Whole electrons as constraints: GeH as its bond stretches, (5e, 5o)

The bond length is set to r = 1.6, 3.2, 4 and 5.1 Å. At each point H is the Coulomb Hamiltonian of 5 electrons in the 5 active orbitals of a ²B₁ CASSCF/cc-pVTZ solution, with 14 inner orbitals (7 a₁, 1 a₂, 3 b₁, 3 b₂) kept full. This finite model is defined by its integrals in double precision, and its lower bounds say nothing about the continuum.

The active orbitals are rotated to diagonalize their Löwdin population on one side of the bond, A (Ge), assigned to A if that exceeds ½, and made natural within each side. At 5.1 Å, A has orbitals 1, 2, 3 and 4 of these (C2v labels):
1 (a₁): Ge 4sσ
2 (b₁): Ge 4pπ
3 (a₁): Ge 4pσ
4 (b₂): Ge 4pπ
5 (a₁): H 1sσ

E(r) is H's lowest doublet eigenvalue, in millihartree (mEh) from −2075.963 hartree, and the stretching energy is E(5.1 Å) − E(1.6 Å). Do the density-matrix lower bounds share out fractions of an electron, and what does it buy to forbid that?

Energy bounds are rounded outwards (lower ones down, upper ones up). The gaps and percentages that follow come from the printed numbers, and are rounded up where marked ≤.

⟨H⟩ is linear in the one- and two-electron density matrices (the moments), so its minimum under conditions that every state obeys is a lower bound, here certified in interval arithmetic. The minimizing moments are called the optimum. With annihilators a, occupations n = a†a and their total N, ⟨B†B⟩ ≥ 0 for any linear combination B of monomials aa (D), a†a† (Q) or a†a (G). For aaa (T1) or a†aa (T2), the three-electron terms cancel in ⟨B†B + BB†⟩ ≥ 0. With S_z = S = 1/2, the sum rules are ⟨X(N↑ − 3)⟩ = ⟨X(N↓ − 2)⟩ = ⟨XS₊⟩ = 0 for X = 1 or a†a.

A count K, meaning a sum of occupations with integer coefficients, has integer eigenvalues, so ⟨(K − j)(K − j − 1)⟩ ≥ 0 for every whole j. This cut is linear in the moments. It says that if ⟨K⟩ has the fractional part f, then K's variance is at least f(1 − f), where G only asks for 0.

Full CI gives a numerically exact trial state Ψ, and a stretching energy of 92.78 mEh. Each lower bound below is followed by its gap to the trial energy, as a share of that. N_A counts the active electrons on A, and is listed by its mean and variance (rounded and uncertified).
r | E ≤ | N_A in Ψ | E ≥ by DQG | its N_A | E ≥ by DQG+T1+T2 | its N_A
1.6 Å | 0.439 | 3.941, 0.386 | −0.916 (1.5%) | 3.940, 0.385 | 0.438 (≤ 0.0011%) | 3.941, 0.386
3.2 Å | 85.372 | 3.963, 0.070 | 83.380 (2.1%) | 3.964, 0.067 | 85.371 (≤ 0.0011%) | 3.963, 0.070
4 Å | 92.292 | 3.995, 0.010 | 89.96 (2.5%) | 3.995, 0.009 | 92.291 (≤ 0.0011%) | 3.995, 0.010
5.1 Å | 93.219 | 4.000, 0.001 | 90.90 (2.5%) | 4.000, 0.001 | 93.218 (≤ 0.0011%) | 4.000, 0.001
At 5.1 Å neither optimum clearly breaks the cut for N_A, but other counts can still be too sharp.

At 5.1 Å, Ψ has the leading weights |21101⟩ 0.982, |01121⟩ 0.017, |21002⟩ 0.00044 (digits are occupations), and the mean occupations 1.97, 1.00, 1.00, 0.03, 1.00. The DQG optimum has 1.95, 1.00, 1.00, 0.05, 1.00. A search over coefficients 0 and ±1 now adds, at first one at a time, cuts that are violated by over 0.001 (n with no arrow counts both spins). Each line describes the optimum under the cuts above it, only the first few are shown, and a sum marked ≈ was taken before rounding. From DQG, each line's cut is the best of up to six tried.

From DQG, where E ≥ 90.90:
K = n₁↓ + n₂↑ + n₃↑ + n₄↑ − n₁↑ − n₄↓ has the mean 1.680 and the variance 0.176, below 0.680×0.320 = 0.218 (in Ψ, 1.666 and 0.222). Imposing ⟨(K − 1)(K − 2)⟩ ≥ 0 gives E ≥ 91.638, with 32% of the gap closed.
K = n₁↑ + n₃ + n₅ − n₂ has the mean 1.9785 and the variance 0.0178, below 0.9785×0.0215 = 0.0210 (in Ψ, 1.9829 and 0.0169). Imposing ⟨(K − 1)(K − 2)⟩ ≥ 0 gains next to nothing.
K = n₁↑ + n₃↓ + n₄↓ has the mean 1.1612 and the variance 0.1338, below 0.1612×0.8388 = 0.1352 (in Ψ, 1.1678 and 0.1397). Imposing ⟨(K − 1)(K − 2)⟩ ≥ 0 gains next to nothing.
K = n₁↓ + n₅↓ − n₁↑ has the mean 0.6800 and the variance 0.2165, below 0.6800×0.3200 = 0.2176 (in Ψ, 0.6667 and 0.2222). Imposing ⟨K(K − 1)⟩ ≥ 0 gives E ≥ 91.661, with 33% of the gap closed so far.

At 3.2 Å, the orbitals are 1 [Ge 4sσ, a₁], 2 [Ge 4pπ, b₁], 3 [Ge 4pσ, a₁], 4 [Ge 4pπ, b₂] and 5 [H 1sσ, a₁], with the first 4 on A. Ψ has the leading weights |21101⟩ 0.911, |21002⟩ 0.052, |21200⟩ 0.017, |01121⟩ 0.016, and the mean occupations 1.96, 1.00, 0.96, 0.04, 1.04. The DQG optimum has 1.95, 1.00, 0.96, 0.05, 1.04.

From DQG, where E ≥ 83.380:
K = n₁↓ + n₅↓ − n₁↑ has the mean 0.668 and the variance 0.208, below 0.668×0.332 = 0.222 (in Ψ, 0.653 and 0.228). Imposing ⟨K(K − 1)⟩ ≥ 0 gives E ≥ 83.613, with 12% of the gap closed.
K = n₂ + n₄↑ has the mean 1.0249 and the variance 0.0181, below 0.0249×0.9751 = 0.0243 (in Ψ, 1.0185 and 0.0181). Imposing ⟨(K − 1)(K − 2)⟩ ≥ 0 gives E ≥ 83.638, with 13% of the gap closed so far.
K = n₁↓ + n₃↓ + n₄↑ has the mean 1.2605 and the variance 0.1879, below 0.2605×0.7395 = 0.1926 (in Ψ, 1.2767 and 0.2002). Imposing ⟨(K − 1)(K − 2)⟩ ≥ 0 gives E ≥ 83.654, with 14% of the gap closed so far.

The lower bounds after up to 22 such cuts each (at most 12 a round), with the share of each gap that the cut for N_A alone closes, and that all of them close (– if the search found none violated by over 0.001 at the start, or there was no gap):
r | DQG and cuts | N_A alone | all cuts | DQG+T1+T2 and cuts | N_A alone | all cuts
1.6 Å | −0.916 (1.5%) | – | – | 0.438 (≤ 0.0011%) | – | –
3.2 Å | 83.654 (1.9%) | – | 14% | 85.371 (≤ 0.0011%) | – | –
4 Å | 90.598 (1.8%) | – | 27% | 92.291 (≤ 0.0011%) | – | –
5.1 Å | 91.661 (1.7%) | – | 33% | 93.218 (≤ 0.0011%) | – | –

At 5.1 Å, DQG with cuts (5.1 s, the whole search included) is still looser than DQG+T1+T2 without (0.9 s). In this orbital space the stretching energy is at least 90.90 − 0.439 = 90.461 mEh by DQG, and at least 93.218 − 0.439 = 92.779 by DQG+T1+T2.